Eleven impenetrable particles of unequal masses

Point particles of masses 4, 1, 1, 6, 4, 6, 1, 1, 2, 1 and 6 keep that order in a hard box of length 1. H = −Σ(1/mᵢ)∂ᵢ², and ψ vanishes at every contact, so this is a billiard in an 11-simplex. Bound its ground energy E, in units of π².

Bounds are rounded outwards (lower ones down, upper ones up). Percentages come from the printed bounds.

Equal masses m are free fermions with E = 506/m, and adding mass lowers E, so 253/3 ≤ E ≤ 506.

Let s₀, …, s₁₁ be the gaps. Their product φ is positive, and its local energy Hφ/φ, whose minimum is a lower bound (Barta), is 1/(2s₀s₁) + 2/(s₁s₂) + 2/(s₂s₃) + 1/(3s₃s₄) + 1/(2s₄s₅) + 1/(3s₅s₆) + 2/(s₆s₇) + 2/(s₇s₈) + 1/(s₈s₉) + 2/(s₉s₁₀) + 1/(3s₁₀s₁₁). Apply AM–GM with the weights (5, 7, 8, 3, 5, 3, 8, 7, 4, 8, 4)/62. The resulting monomial is least at s = (5, 12, 15, 11, 8, 8, 11, 15, 11, 12, 12, 4)/124, so π²E ≥ 8×62³/(4⁴·5⁵·7¹⁴·8⁴⁴·11³³·12³⁶·15³⁰·18⁶·20¹⁰·24⁴)^(1/62), or E ≥ 154.4.

Dropping the kinetic energy of every (k + 1)-th particle turns it into a wall that may stand anywhere. A block between walls costs e/length², and by Hölder the blocks together cost at least (Σ∛e)³. Unequal blocks are triangles and tetrahedra, certified by finite elements. Their e and all cube roots are rounded down.

k | frozen particles | blocks' masses and e | cost
1 | 1, 3, 5, 7, 9, 11 | (1) 1; (6) 1/6; (6) 1/6; (1) 1; (1) 1 | (1 + 0.550 + 0.550 + 1 + 1)³ ≥ 68.92
1 | 2, 4, 6, 8, 10 | (4) 1/4; (1) 1; (4) 1/4; (1) 1; (2) 1/2; (6) 1/6 | (0.629 + 1 + 0.629 + 1 + 0.793 + 0.550)³ ≥ 97.39
2 | 1, 4, 7, 10 | (1, 1) 5; (4, 6) 1.031; (1, 2) 3.643; (6) 1/6 | (1.709 + 1.010 + 1.538 + 0.550)³ ≥ 111.0
2 | 2, 5, 8, 11 | (4) 1/4; (1, 6) 2.475; (6, 1) 2.475; (2, 1) 3.643 | (0.629 + 1.352 + 1.352 + 1.538)³ ≥ 115.5
2 | 3, 6, 9 | (4, 1) 2.812; (6, 4) 1.031; (1, 1) 5; (1, 6) 2.475 | (1.411 + 1.010 + 1.709 + 1.352)³ ≥ 164.7
3 | 1, 5, 9 | (1, 1, 6) 8.718; (6, 1, 1) 8.718; (1, 6) 2.475 | (2.058 + 2.058 + 1.352)³ ≥ 163.4
3 | 2, 6, 10 | (4) 1/4; (1, 6, 4) 5.857; (1, 1, 2) 11.25; (6) 1/6 | (0.629 + 1.802 + 2.240 + 0.550)³ ≥ 142.3
3 | 3, 7, 11 | (4, 1) 2.812; (6, 4, 6) 2.662; (1, 2, 1) 11.72 | (1.411 + 1.385 + 2.271)³ ≥ 130.0
3 | 4, 8 | (4, 1, 1) 9.474; (4, 6, 1) 5.857; (2, 1, 6) 6.729 | (2.115 + 1.802 + 1.887)³ ≥ 195.5

Each particle moves in k of its k + 1 rows, so E ≥ 68.92 + 97.39 ≥ 166.3, E ≥ (111.0 + 115.5 + 164.7)/2 ≥ 195.6 and E ≥ (163.4 + 142.3 + 130.0 + 195.5)/3 ≥ 210.4. From above, try Πsᵃ, with a power a for each gap.

gap | adjacent Σ1/m | a | Σ(1/m)/(2a − 1) | mean s
s₀ | 1/4 | 1 | 1/4 | 3/48.5 = 0.062
s₁ | 1/4 + 1 = 5/4 | 7/4 | 1/2 | 4.5/48.5 = 0.093
s₂ | 1 + 1 = 2 | 2 | 2/3 | 5/48.5 = 0.103
s₃ | 1 + 1/6 = 7/6 | 3/2 | 7/12 | 4/48.5 = 0.082
s₄ | 1/6 + 1/4 = 5/12 | 5/4 | 5/18 | 3.5/48.5 = 0.072
s₅ | 1/4 + 1/6 = 5/12 | 5/4 | 5/18 | 3.5/48.5 = 0.072
s₆ | 1/6 + 1 = 7/6 | 3/2 | 7/12 | 4/48.5 = 0.082
s₇ | 1 + 1 = 2 | 2 | 2/3 | 5/48.5 = 0.103
s₈ | 1 + 1/2 = 3/2 | 7/4 | 3/5 | 4.5/48.5 = 0.093
s₉ | 1/2 + 1 = 3/2 | 7/4 | 3/5 | 4.5/48.5 = 0.093
s₁₀ | 1 + 1/6 = 7/6 | 3/2 | 7/12 | 4/48.5 = 0.082
s₁₁ | 1/6 | 1 | 1/6 | 3/48.5 = 0.062

With Σ(2a + 1) = 48.5 and the fourth column's sum, Dirichlet's integral gives π²E ≤ 47.5×46.5×(259/45)/4. A polynomial factor improves on it:

degree | terms | E ≤ | excess over 210.4 | time
0 | 1 | 322.1 | 53% | 6 ms
1 | 12 | 312.7 | 49% | 6 ms
2 | 78 | 291.8 | 39% | 20 ms
3 | 364 | 283.3 | 35% | 0.3 s

So 210.4 ≤ E ≤ 283.3, where the lower bound is that of k = 3. The last trial state has the mean gaps (0.055, 0.091, 0.107, 0.088, 0.065, 0.065, 0.088, 0.108, 0.098, 0.097, 0.088, 0.050).